A Landau-level droplet of seven bosons at L = 21 with Gaussian repulsion: bounds from smaller clusters

Seven bosons in the plane are restricted to one Landau level, with orbitals of angular momentum 0, 1, 2, … and total angular momentum L = 21, which leaves 436 states. A pair of relative angular momentum m (even) has the energy V_m = (9/10)^m, as for a Gaussian potential in the lowest level. Bound the least interaction energy E.

Bounds are rounded outwards (lower ones down, upper ones up), the certificate's constant down, and the first term of each S(x) up. Gaps come from the printed numbers.

The energy is Σ V_m n_m, where n_m ≥ 0 is the mean number of pairs with that m, so conditions on the n_m bound it from below. The m of the 21 pairs sum to 7/2 times the part of L that isn't in the centre of mass, so Σ m n_m ≤ 7·21/2 = 73.5, a mean m ≤ 7/2. The optimum, on the convex hull of V_m, is n₂ = 5.25 and n₄ = 15.75, with V₂ = 0.81 and V₄ = 0.6561, so E ≥ 5.25·0.81 + 15.75·0.6561 → 14.586.

The guiding-centre structure factor at wave number √x is a mean square. Averaged over directions, that says S(x) = 3.5 exp(x/2) + Σ n_m L_m(x) ≥ 0, with Laguerre's L_m. With the first term rounded up, that optimum has S(1) ≈ 5.78 + 5.25·(−0.500) + 15.75·(−0.625) ≈ −6.7. Imposing it at 19 points up to x = 5 gives 14.844, at n₀ ≈ 4.35, n₄ ≈ 13.19 and n₆ ≈ 3.46 (rounded afterwards). The rounded certificate is V_m ≥ 0.95 − 0.066 m + 0.05 L_m(0.8) for m = 0, 2, …, 20, so E ≥ 21·0.95 − 0.066·73.5 − 0.05·5.23 ≥ 14.837. The unrounded certificate, which isn't printed, proves the stronger 14.844.

Clusters give another bound. Let e_k(M) be the least energy of k particles with angular momentum M. Any k of the seven have the same energy per pair as the whole, and a mean internal M ≤ 21(k − 1)/6, so the lower convex hull of e_k over all M ≤ 21 bounds that energy. Only M near the mean are listed, but the hull also takes in the others, bounded by diagonalization or by the hull for k − 1.
k = 3, mean M ≤ 7: for M = 2 to 12, e₃ ≥ 2.715, 2.5725, 2.4706, 2.3484, 2.2052, 2.1562, 2.0283, 1.8906, 1.8745, 1.7533, 1.6209. The hull rests on M = 6 and 9, so E ≥ (21/3)·[(2/3)·2.2052 + (1/3)·1.8906] ≥ 14.702.
k = 4, mean M ≤ 21/2: for M = 6 to 15, e₄ ≥ 4.9162, 4.7583, 4.5919, 4.4695, 4.3241, 4.1853, 4.032, 3.9438, 3.8177, 3.6907. The hull rests on M = 8 and 12, so E ≥ (21/6)·[(3/8)·4.5919 + (5/8)·4.032] ≥ 14.846.
k = 5, mean M ≤ 14: for M = 9 to 19, e₅ ≥ 8.011, 7.7983, 7.645, 7.4591, 7.2719, 7.1158, 6.927, 6.7989, 6.6396, 6.4777, 6.3434. The hull rests on M = 13 and 15, so E ≥ (21/10)·[(1/2)·7.2719 + (1/2)·6.927] ≥ 14.908.
k = 6, mean M ≤ 35/2: for M = 13 to 21, e₆ ≥ 11.6659, 11.431, 11.1927, 10.991, 10.8037, 10.5702, 10.4379, 10.2332, 10.0217. The hull rests on M = 15 and 18, so E ≥ (21/15)·[(1/6)·11.1927 + (5/6)·10.5702] ≥ 14.943.

From above, the best single configuration, in the orbitals 3⁷ (exponents are occupations), has n₀, n₂, …, n₁₄ ≈ 6.56, 3.94, 3.94, 6.56, 0, 0, 0, 0 and, from all its unrounded n_m, E ≤ 15.823. Diagonalization gives 4.10, 4.51, 5.65, 6.06, 0.65, 0.03, 0.001, 2×10⁻⁵ and E ≤ 14.970.
bound | largest matrix | E ≥ | gap/14.970 | time
pairs | 1 | 14.586 | 2.6% | –
pairs and S(x) | 1 | 14.844 | 0.84% | 4 ms
k = 3 | 19 | 14.702 | 1.8% | 10 ms
k = 4 | 64 | 14.846 | 0.83% | 20 ms
k = 5 | 221 | 14.908 | 0.41% | 40 ms
k = 6 | 331 | 14.943 | 0.18% | 70 ms

For L = 18 to 23, the best of these methods, rerun at each L, put E in [15.669, 15.702], [15.427, 15.463], [15.185, 15.240], [14.943, 14.970], [14.712, 14.794], [14.499, 14.582]. So it falls strictly on reaching L = 19, 20, 21, 22 and 23, where the lowest state can't be a centre-of-mass excitation.